The best order of 8 unequal ions on a ring

8 classical particles move on a circle of radius 1: 4 of kind A (charge q = 2), 2 of kind B (charge q = 3), 1 of kind C (charge q = 4) and 1 of kind D (charge q = 9). A pair at chord distance r adds qq′/r. Find the order in the ground state, and enclose its energy E₀.

Bounds, including the cost of other orders, are rounded outwards (lower ones down, upper ones up), and the closest rival's energy down and its slack up. Percentages come from the printed bounds.

Clusters first. Each pair is best off diametrically opposite, which gives AA 6 × 2, AB 8 × 3, AC 4 × 4, AD 4 × 9, BB 1 × 4.5, BC 2 × 6, BD 2 × 13.5, CD 1 × 18. So E₀ ≥ 149.5. The sum of a triple's three such pair energies has the minimum (certified as below) AAA 6.928 (×4), AAB 9.206 (×12), AAC 11.437 (×6), AAD 22.265 (×6), ABB 12.079 (×4), ABC 14.893 (×8), ABD 28.524 (×8), ACD 34.671 (×4), BBC 19.019 (×1), BBD 35.587 (×1), BCD 42.503 (×2). Each pair lies in 6 triples, and dividing the total by 6 gives E₀ ≥ 169.05. The 70 clusters of 4, divided by 15, give 184.58. The 56 clusters of 5, divided by 20, give 197.68.

In a fixed cyclic order a pair's angle θ stays between 0 and 2π, and with r = 2 sin(θ/2) its energy has a second derivative of at least (1/8)qq′. Under shifts δ with Σqδ = 0, the pairs' Taylor terms ½ × (1/8)qq′(δ − δ′)² add up to (27/16)Σqδ², as Σq = 27. So trial angles with net torques G (per radian) bound their whole order by E ≥ E_trial − Σ (4/27)G²/q. Take ABACABAD at 0, 39.2, 77.2, 119.3, 161.4, 199.4, 238.6, 299.3 degrees. For each later particle, a row gives the distance, the pair energy and the torque on that particle, each calculated from the angles.
A₁ | 0.671, 8.943169, 12.5577 | 1.248, 3.205747, 2.0079 | 1.726, 4.635236, 1.357 | 1.974, 2.026639, 0.1659 | 1.971, 3.043512, −0.2601 | 1.744, 2.293396, −0.6435 | 1.011, 17.811875, −15.2102
B₂ | 0.651, 9.21466, 13.3807 | 1.287, 9.324649, 5.5465 | 1.751, 3.426752, 0.9458 | 1.97, 4.568021, 0.3986 | 1.971, 3.043512, −0.2601 | 1.531, 17.635919, −7.4123
A₃ | 0.718, 11.1364, 14.4679 | 1.341, 2.983175, 1.6508 | 1.751, 3.426752, 0.9458 | 1.974, 2.026639, 0.1659 | 1.867, 9.643539, −1.8557
C₄ | 0.718, 11.1364, 14.4679 | 1.287, 9.324649, 5.5465 | 1.726, 4.635236, 1.357 | 2, 18, 0
A₅ | 0.651, 9.21466, 13.3807 | 1.248, 3.205747, 2.0079 | 1.867, 9.643539, 1.8557
B₆ | 0.671, 8.943169, 12.5577 | 1.531, 17.635919, 7.4123
A₇ | 1.011, 17.811875, 15.2102
particle | G | slack
A₁ | 0.0253 | 4.7×10⁻⁵
B₂ | −0.0415 | 8.5×10⁻⁵
A₃ | 0.0139 | 1.4×10⁻⁵
C₄ | 0 | 0
A₅ | −0.0139 | 1.4×10⁻⁵
B₆ | 0.0415 | 8.5×10⁻⁵
A₇ | −0.0253 | 4.7×10⁻⁵
D₈ | 0 | 0
The rows' pair energies sum to 41.959574 + 47.213513 + 29.216505 + 43.096285 + 22.063946 + 26.579088 + 17.811875. The minimum for ABACABAD is therefore in [227.94049, 227.94079].

trial for ABACABAD | lower | upper | gap/E₀
equal spacing | 178 | 234 | 25%
equilibrium rounded to 5° | 224.6 | 228.2 | 1.6%
equilibrium rounded to 1° | 227.84 | 227.95 | 0.048%
equilibrium rounded to 0.1° | 227.94049 | 227.94079 | 0.00013%
Measured from the final upper bound, the cluster bounds leave 34%, 26%, 19% and 13%.

The closest rival, AACABBAD, taken at 0, 34, 76.4, 118.5, 156.3, 199.6, 238.9, 299.6, has the torques −0.02893, 0.06214, −0.00014, −0.04145, 0.05831, −0.05319, −0.03382, 0.0371, so it can't go below its energy less its slack, 227.94491 − 0.00090 = 227.94401. Certifying all 54 orders (up to rotation and reflection) at their equilibria, in interval arithmetic, took 0.1 s. The table has the lowest 14 and the highest two.
rank | order | spacings, each to the nearest degree | E, at least
1 | ABACABAD | 39, 38, 42, 42, 38, 39, 61, 61 | 227.940765
2 | AACABBAD | 34, 42, 42, 38, 43, 39, 61, 60 | 227.94484
3 | AABCABAD | 34, 38, 48, 42, 38, 39, 61, 60 | 227.9591
4 | AABBCAAD | 34, 38, 43, 48, 43, 34, 60, 60 | 227.9615
5 | AACBABAD | 34, 43, 48, 38, 38, 39, 61, 60 | 227.9737
6 | AABCBAAD | 34, 38, 48, 48, 38, 34, 60, 60 | 227.9812
7 | AABACBAD | 34, 38, 38, 42, 48, 40, 61, 60 | 227.9892
8 | AAACBBAD | 33, 33, 42, 48, 44, 39, 61, 60 | 228.0034
9 | AABBACAD | 34, 38, 43, 38, 42, 44, 61, 60 | 228.0127
10 | ABABACAD | 39, 38, 37, 38, 42, 44, 61, 61 | 228.0360
11 | AABADABC | 32, 37, 39, 61, 61, 40, 48, 42 | 228.042
12 | AAABCBAD | 33, 32, 37, 48, 48, 40, 61, 60 | 228.064
13 | AABABCAD | 34, 38, 37, 38, 48, 44, 61, 60 | 228.066
14 | AABBADAC | 32, 37, 43, 39, 61, 61, 44, 42 | 228.079
53 | AAAABBDC | 32, 32, 32, 37, 44, 68, 73, 42 | 228.844
54 | AAAABCDB | 32, 32, 32, 37, 49, 74, 67, 38 | 228.883
The first equilibrium's energy is at most 227.940766. So 227.940765 ≤ E₀ ≤ 227.940766, and the ground state is ABACABAD. Any inequivalent order costs at least 0.0040 more, about 0.0018% of E₀.